The mean square charge of Ga in quartet GaC from energy bounds alone

GaC has a bond of 2.02 Å, with z pointing from Ga to C. Ĥ is the Coulomb Hamiltonian of 7 electrons (30 more are frozen) in 8 orbitals: 8σ² 9σ² 10σ¹ 4π² of Hartree–Fock (ROHF) in cc-pVTZ, and the 3 virtual combinations closest to the STO-3G space. Its rounded integrals define a finite-basis problem, not the continuum one. Energies are in mEh, with totals counted from E(ROHF) = −1961.034 Eh. The spin-averaged Fock levels are 8σ −719 (71% on C), 9σ −386 (89% on Ga), 10σ −141 (84% on C), 4π −112 (90% on C), 5π 157 (90% on Ga) and 11σ 413 (67% on Ga). Percentages are uncertified weights of orbitals on atoms and, below, of vectors in excitations i → a of the ROHF determinant (only the largest are listed).

ψ is the lowest of 352 ⁴A₂ states (in C₂v), and A is the mean square charge of Ga, (n − 3)², where n counts the electrons in its valence atomic orbitals. Operators are projected on these states. Atomic orbitals are the valence STO-3G functions, projected on the active orbitals and Löwdin-orthogonalized. Enclose ⟨A⟩ in ψ from the concavity of the lowest energy of Ĥ + λA, using a sharp floor under the second level and these trial states, found anew at each λ in fixed orbitals: configuration interaction truncated by excitation rank. Bounds are rounded outwards. Widths are taken from the printed bounds; other table entries, intermediate steps and diagnostics use unrounded values.

As exceptions, the worked example's bounds on ⟨A⟩, its δ, each λ* and ratios quoted in the text come from the printed numbers. The Ritz bound U is rounded up, and Temple's L down.

The ROHF value is 0.669. A's spectrum lies between A₋ = 0 and A₊ = 9. With ψ as a trial state, the lowest ⁴A₂ level of Ĥ + λ(A − 0.67) obeys E₀(λ) ≤ E₀(0) + λ(⟨A⟩ − 0.67). So ⟨A⟩ is enclosed by a Ritz bound U ≥ E₀(0) and Temple's L = E − σ²/(β − E) ≤ E₀(±λ), where E and σ are a trial state's mean energy and spread. β is the second level (at λ = 0, 49% 9σ → 10σ) rounded down, and is proved by an untimed Cholesky factorization after lifting the lowest state. λ is in mEh.

CISDT (220 functions) has U = −45.25. At λ = 100, L = −62.511 − 48.236²/(70 + 62.511) ≈ −80.07, so ⟨A⟩ ≥ 0.67 + (−80.07 + 45.25)/100 ≈ 0.32. At λ = −100, L = −37.033 − 20.066²/(94 + 37.033) ≈ −40.11, so ⟨A⟩ ≤ 0.67 + (−45.25 + 40.11)/100 ≈ 0.62.
λ | E | σ | β | L | ⟨A⟩
−500 | −1107.27 | 763 | −1177 | none | –
−200 | −50.23 | 17.1 | 61 | −52.86 | ≤ 0.71
−100 | −37.03 | 20.1 | 94 | −40.11 | ≤ 0.62
−50 | −39.71 | 25.8 | 94 | −44.70 | ≤ 0.66
−20 | −42.75 | 29.9 | 91 | −49.45 | ≤ 0.88
0 | −45.26 | 32.8 | 89 | −53.29 | –
20 | −48.11 | 35.8 | 86 | −57.68 | ≥ 0.04
50 | −52.98 | 40.4 | 80 | −65.25 | ≥ 0.27
100 | −62.51 | 48.2 | 70 | −80.07 | ≥ 0.32
200 | −86.21 | 64.4 | 43 | −118.30 | ≥ 0.30
500 | −186.48 | 117 | −76 | −309.71 | ≥ 0.14

Summed over excited states, the uncertified curvature −E₀″(0) is χ = 2×0.0733²/255 (50% 4π → 5π) + 2×0.104²/418 (46% 10σ → 11σ) + 2×0.161²/961 (26% 8σ → 11σ) + 2×0.155²/1176 (13% 8σ 9σ → 10σ 11σ) + … ≈ 0.000891. If the uncertainty δ = U − L(0) = 8.04 and χ stayed constant, ±λ would give a width of 2δ/λ + χλ, which is least, 0.24, at λ* = √(16.08/0.000891) ≈ 130. Of the actual 0.30, rounding aside, about 64% comes from the errors of L, 32% from curvature and the rest from the error of U.

For each trial space, trying round λ in a range set by λ*, the excitation gap and A's spread, and with the width in units of 0.139, the distance from ROHF's 0.669 to the uncertified true 0.530:
trial | dimension | ms each | δ | λ* | best λ tried | lower | upper | width
ROHF | 1 | <0.1 | 390 | 940 | 100, −200 | A₋ | 3 | 22
CIS | 14 | 0.2 | 350 | 890 | ±200 | A₋ | 2.1 | 15
CISD | 83 | 0.6 | 24 | 230 | ±100 | A₋ | 0.70 | 5.0
CISDT | 220 | 3 | 8.0 | 130 | ±100 | 0.32 | 0.62 | 2.2
CISDTQ | 330 | 10 | 0.14 | 18 | ±20 | 0.511 | 0.544 | 0.24

From CISDT to CISDTQ, δ shrinks 57-fold and the width 9.1-fold. The ROHF value, 0.66899, is first excluded by CISDT, and CISDTQ proves that correlation in this space lowers ⟨A⟩ by 0.124 to 0.158.

Varying Ga–C, with new orbitals but λ kept near its best value above, CISDTQ gives:
Ga–C | ROHF value | β − U | δ | λ | lower | upper
1.80 Å | 0.71 | 124 | 0.11 | 20, −10 | 0.556 | 0.588
2.02 Å | 0.67 | 135 | 0.14 | ±20 | 0.511 | 0.544
2.40 Å | 0.65 | 144 | 0.16 | ±20 | 0.482 | 0.522
2.70 Å | 0.64 | 124 | 0.16 | ±20 | 0.476 | 0.526
3.20 Å | 0.4 | 89 | 0.13 | ±10 | 0.333 | 0.385